The anatomy of a DQG certificate for CSe at 3.3 Å, (10e, 8o)

The bond is stretched from 1.67 to 3.3 Å. H is the Coulomb Hamiltonian of 10 electrons in the 8 natural orbitals of a ¹A₁ CASSCF/def2-SVP solution, with 15 inner orbitals (8 a₁, 1 a₂, 3 b₁, 3 b₂) kept full. This finite model is defined by its integrals in double precision, and its lower bounds say nothing about the continuum.

Orbitals (C2v labels; main atomic weights):
1 (a₁): Se 4sσ
2 (a₁): C 2sσ
3 (a₁): σ; Se 4p 84%, C 2p 16%
4 (b₁), 5 (b₂): Se 4pπ
6 (b₁), 7 (b₂): C 2pπ
8 (a₁): σ*; C 2p 84%, Se 4p 16%

The determinant Φ with occupations |22222000⟩ lies at −2436.5865 hartree. E is H's lowest singlet eigenvalue, in millihartree (mEh) from there, and −E will be called the correlation energy. Which spin and symmetry blocks of the D, Q and G conditions carry the lower bound, and which squares hold its slack?

Energy bounds are rounded outwards (lower ones down, upper ones up). The gaps and percentages that follow come from the printed numbers, except the channels' shares in Φ and Ψ, which are rounded to add up to 100%.

⟨H⟩ is linear in the one- and two-electron density matrices (the moments), so its minimum under conditions that every state obeys is a lower bound, here certified in interval arithmetic. The minimizing moments are called the optimum. With annihilators a, occupations n = a†a and their total N, ⟨B†B⟩ ≥ 0 for any linear combination B of monomials aa (D), a†a† (Q) or a†a (G). For aaa (T1) or a†aa (T2), the three-electron terms cancel in ⟨B†B + BB†⟩ ≥ 0. T2′ is ⟨B†B + CC†⟩ ≥ 0, where C is of type a†aa and B adds single annihilators to it. The moments are spin-invariant, and obey the sum rules ⟨X(N − 10)⟩ = ⟨XS_z⟩ = 0 for X = 1 or a†a. So the 10 electrons form 15 singlet and 30 triplet pairs, and the 6 holes 6 and 9. The singlet operators are P(p,q) = (a_p↑a_q↓ + a_q↑a_p↓)/√2, P(p,p) = a_p↑a_p↓ and C(p,q) = (a†_p↑a_q↑ + a†_p↓a_q↓)/√2, and the triplets are represented by R(p,q) = a_p↑a_q↑ and M(p,q) = a†_p↑a_q↓. Each condition thus splits into a singlet and a triplet channel, which are matrices with a row for each operator.

Full CI (328 ¹A₁ functions) gives a state Ψ with the leading weights |22222000⟩ 0.158, |22212100⟩ 0.125, |22221010⟩ 0.125, |22111111⟩ 0.121, |22211110⟩ 0.071, |22122001⟩ 0.060 and occupations 2.000, 1.954, 1.510, 1.406, 1.406, 0.609, 0.609, 0.506. With such a weight, Φ may lie well above the Hartree–Fock determinant, which would make relative gaps look smaller. Another singlet lies only about 6.7 mEh higher, so an optimum may resemble a mixture of states more than Ψ. Ψ proves E ≤ −608.63 and is numerically exact, so a lower bound's gap to that is its own slack. DQG gives E ≥ −624.36 in 0.3 s, a gap of 15.73 mEh, or 2.6% of the correlation energy.

The multipliers found write H − L = Σ w B†B, with L the bound and w ≥ 0 in mEh, up to the sum rules and the spin average. So in Φ the squares add up to −L = 624.36 mEh. These are the largest, with the leading terms of each normalized B (all such details are uncertified).
block | terms of B that annihilate Φ | its other terms | w | ⟨B†B⟩ in Φ | product
G singlet A₁ | 0.35 C(6,6) + 0.35 C(7,7) + 0.35 C(3,8) + … | 0.37 C(2,2) − 0.23 C(4,4) − 0.23 C(5,5) + 0.20 C(6,4) − 0.20 C(7,5) + … | 1029 | 0.54 | 556
Q singlet A₁ | 0.94 P†(2,2) + … | 0.17 P†(6,6) + 0.17 P†(7,7) + 0.16 P†(8,8) | 619 | 0.085 | 52.6
That is about all of the sum.

In Ψ they add up to the gap, and the bound would be exact if every B annihilated Ψ. These are the largest there.
block | terms of B that annihilate Φ | its other terms | w | ⟨B†B⟩ in Ψ | product
G triplet A₁ | 0.60 M(3,8) − 0.45 M(8,8) + 0.33 M(3,3) + … | 0.10 M(6,4) − 0.10 M(7,5) − 0.03 M(8,3) | 27.9 | 0.10 | 2.79
Q singlet A₁ | 0.94 P†(2,2) + … | 0.17 P†(6,6) + 0.17 P†(7,7) + 0.16 P†(8,8) | 619 | 0.0024 | 1.49
G singlet A₁ | 0.35 C(6,6) + 0.35 C(7,7) + 0.35 C(3,8) + … | 0.37 C(2,2) − 0.23 C(4,4) − 0.23 C(5,5) + 0.20 C(6,4) − 0.20 C(7,5) + … | 1029 | 0.0010 | 1.03
Q singlet B₁ | 0.92 P†(2,6) + 0.35 P†(2,4) + 0.15 P†(1,6) + … | −0.02 P†(6,8) | 133 | 0.0075 | 0.998
That is 40% of the sum.

Each channel's share of those two sums, over all its squares before rounding, and the bound without it:
channel | rows | in Φ | in Ψ | E ≥ without it | factor on the gap
D singlet | 36 | < 1% | 1% | −627.90 | ×1.23
D triplet | 28 | < 1% | < 1% | −624.36 | ×1.00
Q singlet | 36 | 11% | 36% | −715.3 | ×6.78
Q triplet | 28 | < 1% | 2% | −624.80 | ×1.03
G singlet | 64 | 89% | 38% | −1949 | ×85.2
G triplet | 64 | < 1% | 23% | −644.8 | ×2.30

Without the G singlet, the optimum violates G, for example on orbitals 3 [σ], 5 [Se 4pπ], 6 [C 2pπ] and 8 [σ*]. Take B₁ = n₅↓, B₂ = n₆↓ and B₃ = a†₃↑a₈↑.
rounded mean of | Ψ | optimum
B₁†B₁ = n₅↓ | 0.703 | 0.515
B₂†B₂ = n₆↓ | 0.305 | 0.485
B₃†B₃ = (1−n₃↑)n₈↑ = n₈↑ − n₃↑n₈↑ | 0.207 | 0.383
B₁†B₂ = n₅↓n₆↓ | 0.185 | 0.321
B₁†B₃ = n₅↓a†₃↑a₈↑ | 0.058 | 0.230
B₂†B₃ = n₆↓a†₃↑a₈↑ | −0.057 | −0.207
For B = B₁ − B₂ − B₃, the last column gives ⟨B†B⟩ = 0.515 + 0.485 + 0.383 − 2×0.321 − 2×0.230 − 2×0.207 = −0.133, against 0.615 in Ψ.

Without the Q singlet, the optimum violates Q, for example on orbitals 3 [σ] and 4 [Se 4pπ]. Take B₁ = a†₃↑a†₃↓ and B₂ = a†₄↑a†₄↓.
rounded mean of | Ψ | optimum
B₁†B₁ = (1−n₃↑)(1−n₃↓) = 1 − n₃↑ − n₃↓ + n₃↑n₃↓ | 0.069 | 0.068
B₂†B₂ = (1−n₄↑)(1−n₄↓) = 1 − n₄↑ − n₄↓ + n₄↑n₄↓ | 0.078 | −0.016
B₁†B₂ = a₃↓a₃↑a†₄↑a†₄↓ = a†₄↑a†₄↓a₃↓a₃↑ | 0.002 | −0.170
The last column's −0.016 for B₂ is already impossible, and the cross term makes it worse. For B = B₁ + B₂, ⟨B†B⟩ = 0.068 − 0.016 − 2×0.170 = −0.288, against 0.151 in Ψ.

Without the G triplet, the optimum violates G, for example on orbital 2 [C 2sσ]. For B = a†₂↑a₂↓, B†B = (1−n₂↑)n₂↓ = n₂↓ − n₂↑n₂↓ has the rounded mean 0.000 in Ψ, but −0.078 in that optimum.

Without the D singlet, the optimum violates D, for example on orbitals 6, 7 [C 2pπ]. Take B₁ = a₇↓a₇↑ and B₂ = a₆↓a₆↑.
rounded mean of | Ψ | optimum
B₁†B₁ = n₇↑n₇↓ | 0.085 | 0.011
B₂†B₂ = n₆↑n₆↓ | 0.085 | 0.011
B₁†B₂ = a†₇↑a†₇↓a₆↓a₆↑ | 0.003 | −0.119
In the last column the cross term's size exceeds the Cauchy–Schwarz limit √(0.011×0.011) = 0.011. For B = B₁ + B₂, ⟨B†B⟩ = 0.011 + 0.011 − 2×0.119 = −0.216, against 0.176 in Ψ.

Dropping a single symmetry block of G gives these lower bounds, and factors on the gap.
symmetry | rows | singlet | triplet
A₁ | 24 | −1949 (×85.2) | −644.7 (×2.29)
A₂ | 8 | −624.69 (×1.02) | −624.43 (×1.00)
B₁ | 16 | −626.73 (×1.15) | −624.36 (×1.00)
B₂ | 16 | −626.73 (×1.15) | −624.36 (×1.00)

Adding three-index channels to DQG, one at a time:
added | rows | E ≥ | gap closed | seconds
T1 doublet | 168 | −623.58 | 5.0% | 0.7
T1 quartet | 56 | −624.35 | 0.1% | 0.5
T2′ doublet | 520 | −611.86 | 79% | 2.7
T2′ quartet | 224 | −617.87 | 41% | 0.7
all four | 968 | −611.85 | 80% | 3.7